The mixture A₂₀B in a one-dimensional trap, with contact forces

20 bosons A of mass 1 and one particle B of mass 2 move in ℝ, each with p²/2m + ½mx² (ħ = ω = 1). A pair at distance r has V = 0.1δ(r) for AA and V = −0.4δ(r) for AB. E is the ground-state energy.

Bounds, including those on the pairs' levels, are rounded outwards (lower ones down, upper ones up); a tiny safety margin can shift even round values. The gap and percentages come from the printed numbers.

The total mass is 20 + 2 = 22. Post's identity makes H − 1/2 a sum of pair terms ½wp² + ½kr² + V, with k = mm′/22 and w = (m + m′)²/(22mm′). For gδ(r) the lowest level is η√(wk), where 2Γ(¾ − η/2)/Γ(¼ − η/2) = −γ and γ = g/(w³k)^¼.
pair | number | k | w | √(wk) | γ | η | level ≥
AA | 190 | 1/22 | 2/11 | 0.09091 | 0.7778 | 0.8292 | 0.0753
AB | 20 | 1/11 | 9/44 | 0.13636 | −2.395057 | −2.82647 | −0.3855
So E ≥ 0.5 + 190 × 0.0753 − 20 × 0.3855 = 7.0970.

The internal kinetic energy of A₂₀ can be reshared, since any normalized mix of pᵢ − P/N, pⱼ − P′/N′ and two species' relative momentum is conjugate to r, with P and P′ their total momenta. A share s from N bosons of total mass M gives like pairs w = 4s/M, and n unlike pairs √w = Σ√(s(N − 1)²/Mn) + √((M + M′)²/22MM′n). A gives 0.56 (was 10/11) to AA and 0.44 (was 1/11) to AB (10 ms to optimize).
pair | w, rounded down | √(wk) | γ | η | level ≥
AA | 0.56 × 1/5 ≥ 0.11200 | 0.07135 | 1.1186 | 0.9227 | 0.0658
AB | [√(0.44 × 361/400) + √(11/400)]² ≥ 0.63359 | 0.2400 | −1.0258 | −0.3730 | −0.0896
Now E ≥ 0.5 + 190 × 0.0658 − 20 × 0.0896 = 11.2100.

From above take exp(−½Σar²), with a = 0.032 for AA and 0.18 for AB. A pair has ⟨r²⟩ = (1/2)R and ⟨δ⟩ = 1/√(πR), where R is its resistance in a network of conductances a. Modes within A have stiffness 20 × 0.032 + 1 × 0.18 = 0.82. Energies are rounded up.
pair | R | (1/4)a(1/m + 1/m′) | (1/4)kR | ⟨V⟩ | all such pairs
AA | 2/0.82 ≈ 2.439 | 0.01600 | 0.02772 | 0.03613 | 15.17150
AB | (19/20)/0.82 + 1/3.600 ≈ 1.4363 | 0.06750 | 0.03265 | −0.18830 | −1.76300
With the centre of mass, E ≤ 13.9085.

So 11.2100 ≤ E ≤ 13.9085. The gap 2.6985 is 25% of the trial state's Σ|⟨V⟩| = 10.6, and resharing closed 60% of Post's. Gaussians of the unrounded widths overshoot the reshared levels by totals of 1.8107 for AA and 0.8846 for AB, leaving 0.0032 for the trial state's extra kinetic energy and rounding. Repulsion wins, as E is above the free 10.5.

Changing only AB gives:
V for AB | A's share to AB | Post | reshared | upper
0.4δ(r) | 0.16 | 17.893 | 17.977 | 20.385
−0.2δ(r) | 0.28 | 13.195 | 13.950 | 15.736
−0.8δ(r) | 0.67 | −16.453 | 4.523 | 9.932